The saturation field of a spin-(3/2, ½) Heisenberg strip with two sites, one square and four pentagons per cell

Each cell n ∈ ℤ has spins aₙ and bₙ of lengths 3/2 and ½ (ħ = 1), and

H = H₀ − h Sᶻ_total, with H₀ = Σₙ [aₙ·aₙ₊₁ + aₙ·bₙ₊₁ + bₙ·aₙ₊₂ + bₙ·bₙ₊₂].

Bracket h_sat, the least h at which the polarized state is a ground state.

Upper bounds are rounded up.

The polarized state has ⟨H₀⟩ = 9/4 + 2 × 3/4 + 1/4 = 4 per cell. A magnon (one spin lowered by a step) of momentum k costs an eigenvalue of h + T, where the Hermitian matrix T has

T_aa = −4 + 3 cos k, T_bb = −4 + cos 2k, T_ab = 0.5√3 (e^(ik) + e^(−2ik)).

With u = cos k, det(h + T) = h² + 2u²h + 3uh − 9h − 8u² − 10.5u + 18.5. This is h(h − 4) at k = 0 and (h − 7)(h − 3) at k = π. Over all k, the largest root in h occurs at k ≈ 0.838π. Below it a magnon lowers the energy, so h_sat ≥ h₁ ≈ 7.023856.

For each spin let ν = s − Sᶻ and β = S⁺/√(2s). Then, summing the quadratic form over sites, H = const + β†(h + T)β + V, with

V = Σₙ [ν(aₙ)ν(aₙ₊₁) + ν(aₙ)ν(bₙ₊₁) + ν(bₙ)ν(aₙ₊₂) + ν(bₙ)ν(bₙ₊₂) + (h − 4) ν(aₙ)(ν(aₙ) − 1)/3].

Every part is nonnegative at h₁, so h_sat = h₁ exactly.

For comparison, H is the sum of the translates of

K = a₂·a₃ + a₂·b₃ + b₁·a₃ + b₁·b₃ − h[(1/2) (aᶻ₂ + aᶻ₃) + (1/3) (bᶻ₁ + bᶻ₂ + bᶻ₃)],

whose polarized state lies below all its states with 1, 2, 3 and 4 magnons beyond h ≈ 9.386001, 7.938, 6.677 and 5.494 respectively (no larger number needs more than the highest of these), so h_sat ≤ 9.38601. Adding to K the best terms that cancel between translates gives 7.02386.

With coupling g on bₙ·bₙ₊₂, the cluster a₁…b₃ confirms each h₁ as h_sat to 0.00001:

g | h₁ | reached at
−1 | 7.0045 | k ≈ 0.929π
0.25 | 7.0093 | k ≈ 0.898π
0.5 | 7.0117 | k ≈ 0.886π
1.5 | 7.1203 | k ≈ 0.698π
2 | 7.6296 | k ≈ 0.585π
3 | 9.3272 | k ≈ 0.529π